Temple's bound for H₆⁵⁺ as a pentagonal pyramid

Nuclei 1–5 (charge 1) are at height z = 0, 3.4 from the z axis, at azimuths 0°, 72°, …, 288°; nucleus 6 (charge 1) is at (0,0,2.4). They are held fixed. An electron in ℝ³, at distances r₁, …, r₆ from them, has H = −½Δ − 1/r₁ − … − 1/r₆ in atomic units. We enclose its ground energy E from a trial function's mean ⟨H⟩ and variance σ².

Bounds are rounded outwards (lower ones down, upper ones up), and gaps come from the printed numbers. Each basis's ⟨H⟩ and Eckart's numerator are rounded up, and ρ and Eckart's denominator down.

The point group C₅v makes the sites within {1–5} equivalent. The distances, which the sums use unrounded, are
site | to 1 | to 2 | to 3 | to 4 | to 5 | to 6 | others' charge/distance, summed | ⟨H⟩ in its 1s orbital
1 | 0 | 3.997 | 6.47 | 6.47 | 3.997 | 4.16 | 1.05 | −1.55
6 | 4.16 | 4.16 | 4.16 | 4.16 | 4.16 | 0 | 1.20 | −1.70

The ground state has no node, so the group leaves it unchanged, and all trial functions below are invariant too. If ρ is at most the next level of that symmetry, then ⟨(H−E)(H−ρ)⟩ ≥ 0, so E ≥ ⟨H⟩ − σ²/(ρ − ⟨H⟩) once ⟨H⟩ < ρ. Birman–Schwinger with N Sturmian shells on each of the 6 sites and a bounded tail certifies these floors under the first three such levels:
N | lowest | second | third | time
2 | −3.56 | −3.56 | −2.40 | 10 ms
4 | −2.07 | −2.02 | −1.52 | 10 ms
6 | −1.84 | −1.68 | −1.30 | 20 ms
8 | −1.81 | −1.61 | −1.26 | 40 ms
12 | −1.80 | −1.59 | −1.25 | 0.2 s
18 | −1.789 | −1.577 | −1.243 | 3.7 s
So take ρ = −1.58.

As a first trial function u, add up
3e^(−0.3rᵢ²) + 2e^(−2rᵢ²) for i = 1–5;
10e^(−0.3r₆²) + 9e^(−2r₆²).
With T = −½Δ and V = T − H, normalized u has ⟨T⟩ = 0.451, ⟨V⟩ = 2.174, ‖Tu‖² = 0.761, 2⟨Tu,Vu⟩ = 3.035 and ⟨V²⟩ = 5.537. So ⟨H⟩ is in [−1.724, −1.723] and σ² = ‖Hu‖² − ⟨H⟩² ≈ 0.761 − 3.035 + 5.537 − 2.971, from unrounded integrals, is at most 0.293, which gives E ≥ −1.724 − 0.293/0.143 ≥ −3.78.

Now give each site Gaussians with exponents 0.015×2.5ʲ, j = 0–31 for s, 1–10 for p, 1–6 for d and 2–4 for f, and keep their combinations of that symmetry; the interval integrals take 4.6 s. Temple uses the Ritz vector, and Lehmann's bound is Temple's maximized over the basis, which grows in j or in angular momentum, whichever gives the smaller σ². The split is the percentage of σ² within 0.15 of a site, from 0.15 to 1.5, and beyond 1.5 (uncertified).
basis | size | ⟨H⟩ | σ² ≤ | split | Temple | Lehmann | its gap/(−E)
s, j≤3 | 8 | −1.686 | 0.224 | 32/49/19 | −3.80 | −3.63 | 109%
sp, j≤3 | 17 | −1.737 | 0.167 | 39/52/9 | −2.81 | −2.60 | 48%
sp, j≤6 | 32 | −1.782 | 0.157 | 85/13/2 | −2.56 | −2.30 | 29%
sp, j≤10 | 52 | −1.784 | 0.0360 | 91/2/7 | −1.97 | −1.94 | 8.7%
sp, j≤15 | 62 | −1.7842 | 0.00661 | 52/9/39 | −1.817 | −1.814 | 1.7%
spd, j≤15 | 86 | −1.7866 | 0.00353 | 96/1/3 | −1.804 | −1.803 | 0.92%
spd, j≤20 | 96 | −1.78663 | 0.000493 | 72/8/20 | −1.7891 | −1.7889 | 0.13%
spd, j≤25 | 106 | −1.786636 | 0.000180 | 22/23/55 | −1.78751 | −1.78735 | 0.040%
spdf, j≤25 | 121 | −1.786670 | 5.81×10⁻⁵ | 62/11/27 | −1.78696 | −1.78693 | 0.015%
spdf, j≤31 | 133 | −1.7866701 | 2.59×10⁻⁵ | 14/24/62 | −1.786796 | −1.786770 | 0.0056%
In the last row Temple's bound is 2.59×10⁻⁵/0.207 ≈ 0.00013 under ⟨H⟩, and beats the Sturmian floor −1.789.

Raising the top exponent from 13970 to 1.4×10⁶ divides σ² by 7.2 and lifts Temple's bound by 0.015, while the unrounded ⟨H⟩ moves by 9×10⁻⁹. A missing cusp costs variance in proportion to (charge × ψ)² at the site. The best ψ has |ψ| = 0.12 at {1–5} and |ψ| = 0.39 at {6}, which, counting every site, predicts shares of 32% and 68%; within 0.15 of the sites, the row spd, j≤15 has 31% and 69%. In the row sp, j≤6, Lehmann's vector cuts Temple's error, measured from −1.7866701, 1.5-fold although only 95% of it is the wanted state; 2% is the last row's second Ritz state, at −1.57.

Leaving out some of the 133 functions moves the two unrounded bounds as follows:
left out | ⟨H⟩ rises by | Lehmann falls by
j>10 | 8.6×10⁻⁶ | 0.13
exponents up to 0.0375 | 3.8×10⁻⁷ | 5.2×10⁻⁶
p | 0.0043 | 0.035
d | 0.0015 | 0.0051
f | 3.4×10⁻⁵ | 0.00041
those on {1–5} | 0.023 | 0.014
those on {6} | 0.041 | 0.016

The second level's floor from N = 4, −2.02, is under E itself and can't serve as ρ. With ρ = −1.68 from N = 6, Temple's last gap would be 0.00024 in place of 0.00013. Ignoring symmetry, ρ couldn't exceed the first excited level, about −1.602 (uncertified), which would widen the gap at least 1.1-fold. Lehmann's method with two levels under ρ = −1.25 gives E ≥ −1.786708. Its floor for the second level of this symmetry, with the second Ritz value, puts that level in [−1.573180, −1.573087], which is [0.21349, 0.21363] above E. By Eckart's inequality, at most (⟨H⟩ − E)/(ρ − E) ≤ 3.8×10⁻⁵/0.206 ≤ 0.00019 of the last Ritz vector's squared norm lies outside the true state. Altogether −1.786708 ≤ E ≤ −1.7866701.